The ground-state spin of Fe₇ as a sulfide-bridged vertex-sharing double cubane

Sites 1, 2, 3, 5, 6, 7 are Fe³⁺ (s = 5/2); site 4 is Fe²⁺ (s = 2). H = Σ J Sᵢ·Sⱼ over 12 bonds (model values, cm⁻¹):
J = 250 on 1–2, 1–3, 2–3, 5–6, 5–7, 6–7
J = 200 on 1–4, 2–4, 3–4, 4–5, 4–6, 4–7
Without diagonalizing, which total spin from 0 to 17 has the least energy E(S)? M is the total Sᶻ.

Bounds are rounded outwards (lower ones down, upper ones up). Differences and the percentage come from the printed bounds.

Lieb–Mattis fails on the loop 1–2–3–1, with its 3 antiferromagnetic bonds. A best collinear state turns 2, 4, 5 down and frustrates 1–3, 2–4, 4–5, 6–7, for an energy −15375 + 2×5125 = −5125 and |M| = 3.

S(A) sums the spins on the sites A, and a ⊗ b → c gives the sizes of two spins and of their sum. In a coupled state Sᵢ acts as gᵢS(A) (projection theorem), with g = 1 at first. Joining A to B adds the energy K times the product S(A)·S(B), where K = Σ J gᵢgⱼ over the bonds between them:
  S₁ with S₂, 5/2 ⊗ 5/2 → 4: product (20 − 8.75 − 8.75)/2 = 1.25, K = 250, energy 312.5; g scales by 1/2 and 1/2.
  S₆ with S₇, 5/2 ⊗ 5/2 → 2: product (6 − 8.75 − 8.75)/2 = −5.75, K = 250, energy −1437.5; g scales by 1/2 and 1/2.
  S(1,2) with S₃, 4 ⊗ 5/2 → 3/2: product (3.75 − 20 − 8.75)/2 = −12.5, K = 2×250×(1/2) = 250, energy −3125; g scales by (20 − 12.5)/3.75 = 2 and −1.
  S₅ with S(6,7), 5/2 ⊗ 2 → 3/2: product (3.75 − 8.75 − 6)/2 = −5.5, K = 2×250×(1/2) = 250, energy −1375; g scales by (8.75 − 5.5)/3.75 = 13/15 and 2/15.
  S(1,2,3) with S(5,6,7), 3/2 ⊗ 3/2 → 3: product (12 − 3.75 − 3.75)/2 = 2.25, K = 0, energy 0; g scales by 1/2 and 1/2.
  S(1,2,3,5,6,7) with S₄, 3 ⊗ 2 → 1: product (2 − 12 − 6)/2 = −8, K = 2×200×(1/2) + 200×(−1/2) + 200×(13/30) + 2×200×(1/30) = 200, energy −1600.
So min E ≤ 312.5 − 1437.5 − 3125 − 1375 − 1600 = −7225, with S = 1. DMRG finds nothing lower, which leaves E(1) ≤ −7225. Any sector with a lower bound above that is out.

Split H − 250M into solvable pieces, whose minima add up to a lower bound. M′ is a piece's own M:
  25 S(1,2,3)² − 125M′ is least at spin 3/2: 25×3.75 − 125×(3/2) = −93.75; likewise S(5,6,7)²
  100 S(1,2,3,4)² − 125M′ is least at spin 1/2: 100×0.75 − 125×(1/2) = 12.5; likewise S(4,5,6,7)²
Bonds in several pieces get their full J: 200 + 50 = 250 on 1–2 (and bonds equivalent by symmetry). The pieces' fields total 2×125 = 250 on every site. Subtract the squares' s(s+1) terms, 7762.5. The sum is −2×93.75 + 2×12.5 − 7762.5 = −7925, so at M = S, E(S) ≥ −7925 + 250S. That reaches −7225 at S ≈ 2.80, and excludes S ≥ 3.

A moment bound minimizes ⟨H⟩ requiring only ⟨O†O⟩ ≥ 0 for spin polynomials O of a given degree (at degree 3, scalars and vectors on connected sites), and that S² acts as S(S+1) in the moments used. Optimality adds two facts about a sector's lowest state: ⟨[H, Sᵢ·Sⱼ×Sₖ]⟩ = 0, and ⟨[O, [H, O]]⟩ ≥ 0 for O = Σ c Sᵢ·Sⱼ. Certified bounds on E(S) (costs are for S = 1):
S | multiplets | degree 1 (3 moments, <0.1 s) ≥ | degree 2 (19, <0.1 s) ≥ | + optimality (19, <0.1 s) ≥ | + degree 3 (62, 0.2 s) ≥ | trial ≤
0 | 475 | −7387.6 | −7262.6 | −7262.6 | −7262.6 | −7199.9
1 | 1365 | −7522.4 | −7230.8 | −7230.8 | −7225.1 | −7225.0
2 | 2085 | −7462.6 | −7070.1 | −7070.1 | −7062.6 | −6999.9
The spins not listed are already excluded.

Degree 1 removes none; degree 2 removes S = 2; optimality removes none; degree 3 removes none. E(1) is enclosed to 0.1 cm⁻¹ (0.0014% of 7225). The bounds don't decide between S = 0 and 1. The trial energy for S = 0 is 25.1 cm⁻¹ above that for 1, and E(0) is enclosed to 62.7. The collinear 3 is ruled out.

Uncertified mean ⟨Sᶻᵢ⟩ at M = S = 1 in the last relaxation (trial state in brackets): 0.33 (0.33) on {1,2,3,5,6,7}, −1.00 (−1.00) on {4}. Over all sites they add up to M, apart from rounding.